Two-electron density-matrix bounds for HPN⁺ with N–P–H at 90°, (8e, 8o)

The model geometry is linear, with these bond lengths in Å: P–N 1.49; P–H 1.44. From there the angle N–P–H is set to 90°. H is the Coulomb Hamiltonian of 8 electrons in the 8 natural orbitals of a ¹A′ CASSCF/cc-pVDZ solution, with 7 inner orbitals (6 a′, 1 a″) kept full. This finite model is defined by its integrals in double precision, and its lower bounds say nothing about the continuum.

Orbitals (Cs labels; main atomic weights):
1 (a′): σ(P–N); P 3s 44%, N 2p 40%
2 (a′): σ(P–N, P–H); P 3p 35%, N 2p 26%, H 1s 19%
3 (a″): π(P–N); N 2p 58%, P 3p 40%
4 (a′): in-plane π(P–N); P 3p 47%, N 2p 29%
5 (a′): mixed; N 2p 63%, P 3p 14%
6 (a″): π*(P–N); P 3p 57%, N 2p 41%
7 (a′): σ*(P–N); P 3p 54%, N 2p 17%
8 (a′): σ*(P–H); H 1s 36%, P 3p 35%

The determinant Φ with occupations |22220000⟩ lies at −395.3022 hartree. E is H's lowest singlet eigenvalue, in millihartree (mEh) from there, and −E will be called the correlation energy. How closely does each positivity condition bound E, and what does it forbid?

Energy bounds are rounded outwards (lower ones down, upper ones up). The gaps and percentages that follow come from the printed numbers, and are rounded down where marked ≥.

⟨H⟩ is linear in the one- and two-electron density matrices (the moments), so its minimum under conditions that every state obeys is a lower bound, here certified in interval arithmetic. The minimizing moments are called the optimum. With annihilators a, occupations n = a†a and their total N, ⟨B†B⟩ ≥ 0 for any linear combination B of monomials aa (D), a†a† (Q) or a†a (G). For aaa (T1) or a†aa (T2), the three-electron terms cancel in ⟨B†B + BB†⟩ ≥ 0. The moments are spin-invariant, and obey the sum rules ⟨X(N − 8)⟩ = ⟨XS_z⟩ = 0 for X = 1 or a†a. So the 8 electrons form 10 singlet and 18 triplet pairs, as do the 8 holes. The 616 distinct moments fill blocks of these sizes.
operators | A′ | A″
D, Q, spin 0 | 24 | 12
D, Q, spin 1 | 16 | 12
G, spin 0 | 40 | 24
G, spin 1 | 40 | 24
T1, spin 1/2 | 94 | 74
T1, spin 3/2 | 26 | 30
T2, spin 1/2 | 288 | 224
T2, spin 3/2 | 120 | 104

H couples Φ by V = 132 mEh to a function with occupations |22202000⟩ that lies Δ = 557 above it, so those two alone reach about Δ/2 − √(V² + Δ²/4) = −30. Full CI (924 ¹A′ functions) gives a state Ψ with the leading weights |22220000⟩ 0.876, |22202000⟩ 0.026, |22111100⟩ 0.024, |22020200⟩ 0.022, |21211001⟩ 0.0059, |21211010⟩ 0.0054 and occupations 1.983, 1.957, 1.906, 1.889, 0.116, 0.095, 0.031, 0.023. Ψ proves E ≤ −154.506 and is numerically exact, so a lower bound's gap to that is its own slack. Among cheaper upper bounds, CISD (87 functions) gives −137.2, CISDT (299 functions) gives −141.5 and CISDTQ (625 functions) gives −153.72.

In the ladder, Pauli caps each spin orbital at one electron. An eigenvalue is the least value of a condition's mean square over B with coefficients of norm 1, and the last column has those below −10⁻⁵ of the next two conditions, at each optimum.
conditions | E ≥ | gap | gap over −E | seconds | eigenvalues
D | −4386 | 4231.494 | 2739% | 0.2 | Q −2.9, G −12
D+Pauli | −3223 | 3068.494 | 1986% | 0.2 | Q −1.0, G −5.9
DQ | −993 | 838.494 | 543% | 0.2 | G −1.6, T1 −0.42
DG | −192.7 | 38.194 | 25% | 0.4 | Q −0.073, T1 −0.072
DQG | −182.9 | 28.394 | 18% | 0.4 | T1 −0.020, T2 −0.028
DQG+T1 | −165.55 | 11.044 | 7.1% | 0.8 | T2 −0.0073
DQG+T2 | −156.239 | 1.733 | 1.1% | 4.5 | –
DQG+T1+T2 | −156.239 | 1.733 | 1.1% | 5.1 | –

D alone lets orbital 2 [σ(P–N, P–H)] hold 3.87 electrons, and Pauli closes 27% of the D gap.

The D+Pauli optimum violates Q, for example on orbitals 2 [σ(P–N, P–H)] and 4 [in-plane π(P–N)]. For B = a†₂↑a†₄↑, B†B = (1−n₂↑)(1−n₄↑) = 1 − n₂↑ − n₄↑ + n₂↑n₄↑ has the mean 0.003 in Ψ, but −0.877 in that optimum. In all, Q closes 73% of the D+Pauli gap. Imposing this inequality alone gives E ≥ −3152, or 3.2% of the gain from Q. All of Q on these 2 orbitals gives E ≥ −3126, or 4.3% of that gain.

The DQ optimum violates G, for example on orbitals 3 [π(P–N)], 4 [in-plane π(P–N)], 5 [mixed] and 6 [π*(P–N)]. Take B₁ = a†₆↓a₃↓, B₂ = a†₃↑a₆↑ and B₃ = a†₄↓a₅↓.
rounded mean of | Ψ | DQ
B₁†B₁ = n₃↓(1−n₆↓) = n₃↓ − n₃↓n₆↓ | 0.948 | 0.707
B₂†B₂ = (1−n₃↑)n₆↑ = n₆↑ − n₃↑n₆↑ | 0.042 | 0.248
B₃†B₃ = (1−n₄↓)n₅↓ = n₅↓ − n₄↓n₅↓ | 0.047 | 0.233
B₁†B₂ = a†₃↓a₆↓a†₃↑a₆↑ = a†₃↑a†₃↓a₆↓a₆↑ | −0.154 | −0.440
B₁†B₃ = a†₃↓a₆↓a†₄↓a₅↓ = −a†₃↓a†₄↓a₆↓a₅↓ | −0.048 | −0.364
B₂†B₃ = a†₆↑a₃↑a†₄↓a₅↓ = −a†₄↓a†₆↑a₅↓a₃↑ | 0.018 | −0.040
For B = B₁ + B₂ + B₃, the last column gives ⟨B†B⟩ = 0.707 + 0.248 + 0.233 − 2×0.440 − 2×0.364 − 2×0.040 = −0.500, against 0.669 in Ψ. In all, G closes 97% of the DQ gap. Imposing this 3×3 block alone gives E ≥ −986, or 0.9% of the gain from G. All of G on these 4 orbitals gives E ≥ −923, or 8.6% of that gain.

The DG optimum violates Q, for example on orbitals 2 [σ(P–N, P–H)], 3 [π(P–N)] and 6 [π*(P–N)]. Take B₁ = a†₆↑a†₆↓, B₂ = a†₃↑a†₃↓ and B₃ = a†₂↑a†₂↓.
rounded mean of | Ψ | DG
B₁†B₁ = (1−n₆↑)(1−n₆↓) = 1 − n₆↑ − n₆↓ + n₆↑n₆↓ | 0.934 | 0.928
B₂†B₂ = (1−n₃↑)(1−n₃↓) = 1 − n₃↑ − n₃↓ + n₃↑n₃↓ | 0.028 | 0.032
B₃†B₃ = (1−n₂↑)(1−n₂↓) = 1 − n₂↑ − n₂↓ + n₂↑n₂↓ | 0.009 | 0.016
B₁†B₂ = a₆↓a₆↑a†₃↑a†₃↓ = a†₃↑a†₃↓a₆↓a₆↑ | −0.154 | −0.174
B₁†B₃ = a₆↓a₆↑a†₂↑a†₂↓ = a†₂↑a†₂↓a₆↓a₆↑ | −0.019 | −0.068
B₂†B₃ = a₃↓a₃↑a†₂↑a†₂↓ = a†₂↑a†₂↓a₃↓a₃↑ | 0.006 | −0.009
For B = B₁ + 3B₂ + 2B₃, the last column gives ⟨B†B⟩ = 0.928 + 9×0.032 + 4×0.016 − 6×0.174 − 4×0.068 − 12×0.009 = −0.144, against 0.294 in Ψ. In all, Q closes 26% of the DG gap. Imposing this 3×3 block alone gives E ≥ −192.3, or 4.1% of the gain from Q. All of Q on these 3 orbitals gives E ≥ −192.3, or 4.1% of that gain.

The DQG optimum violates T1, for example on orbitals 3 [π(P–N)], 4 [in-plane π(P–N)] and 6 [π*(P–N)]. Take B₁ = a₆↑a₄↓a₃↑ and B₂ = a₆↓a₄↑a₃↑ (braces are anticommutators).
rounded mean of | Ψ | DQG
{B₁†, B₁} = n₃↑n₄↓n₆↑ + (1−n₃↑)(1−n₄↓)(1−n₆↑) = 1 − n₃↑ − n₄↓ − n₆↑ + n₃↑n₄↓ + n₃↑n₆↑ + n₄↓n₆↑ | 0.0062 | 0.0078
{B₂†, B₂} = n₃↑n₄↑n₆↓ + (1−n₃↑)(1−n₄↑)(1−n₆↓) | 0.0111 | 0.0045
{B₁†, B₂} = [n₃↑ + (1−n₃↑)]a†₄↓a†₆↑a₆↓a₄↑ = a†₄↓a†₆↑a₆↓a₄↑ | 0.0039 | 0.0094
In the last column the cross term's size exceeds the Cauchy–Schwarz limit √(0.0078×0.0045) = 0.0059. For B = B₁ − B₂, ⟨B†B + BB†⟩ = 0.0078 + 0.0045 − 2×0.0094 = −0.0065, against 0.0095 in Ψ. In all, T1 closes 61% of the DQG gap. Imposing this 2×2 block alone gains next to nothing. All of T1 on these 3 orbitals gains next to nothing.

The DQG optimum violates T2, for example on orbitals 3 [π(P–N)], 4 [in-plane π(P–N)], 5 [mixed] and 6 [π*(P–N)]. Take B₁ = a†₃↓a₆↑a₄↑ and B₂ = a†₆↓a₆↑a₅↑.
rounded mean of | Ψ | DQG
{B₁†, B₁} = (1−n₃↓)n₄↑n₆↑ + n₃↓(1−n₄↑)(1−n₆↑) = n₃↓ − n₃↓n₄↑ − n₃↓n₆↑ + n₄↑n₆↑ | 0.0610 | 0.0639
{B₂†, B₂} = n₅↑n₆↑(1−n₆↓) + (1−n₅↑)(1−n₆↑)n₆↓ | 0.0106 | 0.0037
{B₁†, B₂} = [n₆↑ + (1−n₆↑)]a†₄↑a†₆↓a₅↑a₃↓ = a†₄↑a†₆↓a₅↑a₃↓ | −0.0183 | −0.0199
In the last column the cross term's size exceeds the Cauchy–Schwarz limit √(0.0639×0.0037) = 0.0154. For B = B₁ + 3B₂, ⟨B†B + BB†⟩ = 0.0639 + 9×0.0037 − 6×0.0199 = −0.0222, against 0.0466 in Ψ. In all, T2 closes 94% of the DQG gap. Imposing this 2×2 block alone gains next to nothing. All of T2 on these 4 orbitals gives E ≥ −182.2, or 2.6% of the gain from T2.

T2 closes 84% of the DQG+T1 gap. Its eigenvalue −0.0073 at that optimum belongs to B = 0.54 n₆↑a₃↑ + 0.29 n₆↓a₃↑ + 0.25 a†₆↓a₆↑a₃↓ − 0.20 a†₃↓a₆↓a₆↑ + 0.18 a†₅↑a₆↑a₄↑ + …

The optima's moments, here and above, are uncertified. In this selection, n with no arrow counts both spins, and S is an orbital's spin.
rounded mean of | Ψ | DQG+T1+T2 | DQG+T1 | DQG | DQ
n₁ | 1.983 | 1.983 | 1.980 | 1.973 | 1.664
n₂ | 1.957 | 1.956 | 1.948 | 1.942 | 1.436
n₃ | 1.906 | 1.902 | 1.887 | 1.877 | 1.452
n₄ | 1.889 | 1.885 | 1.879 | 1.870 | 1.438
n₅ | 0.116 | 0.121 | 0.138 | 0.147 | 0.722
n₆ | 0.095 | 0.099 | 0.106 | 0.115 | 0.535
n₇ | 0.031 | 0.032 | 0.036 | 0.042 | 0.423
n₈ | 0.023 | 0.023 | 0.026 | 0.035 | 0.329
a†₅↑a†₅↓a₄↓a₄↑ | −0.162 | −0.163 | −0.168 | −0.166 | −0.291
a†₆↑a†₆↓a₃↓a₃↑ | −0.154 | −0.156 | −0.164 | −0.164 | −0.440
a†₅↑a†₅↓a₂↓a₂↑ | −0.059 | −0.060 | −0.066 | −0.075 | −0.164
S₃·S₆ | −0.019 | −0.018 | −0.020 | −0.019 | 0.009
S₄·S₅ | −0.016 | −0.016 | −0.015 | −0.016 | −0.045

So −156.239 ≤ E ≤ −154.506. CISD provably holds at least 137.2/182.9 ≥ 75.0% of the correlation energy by DQG, and 137.2/156.239 ≥ 87.8% by DQG+T1+T2.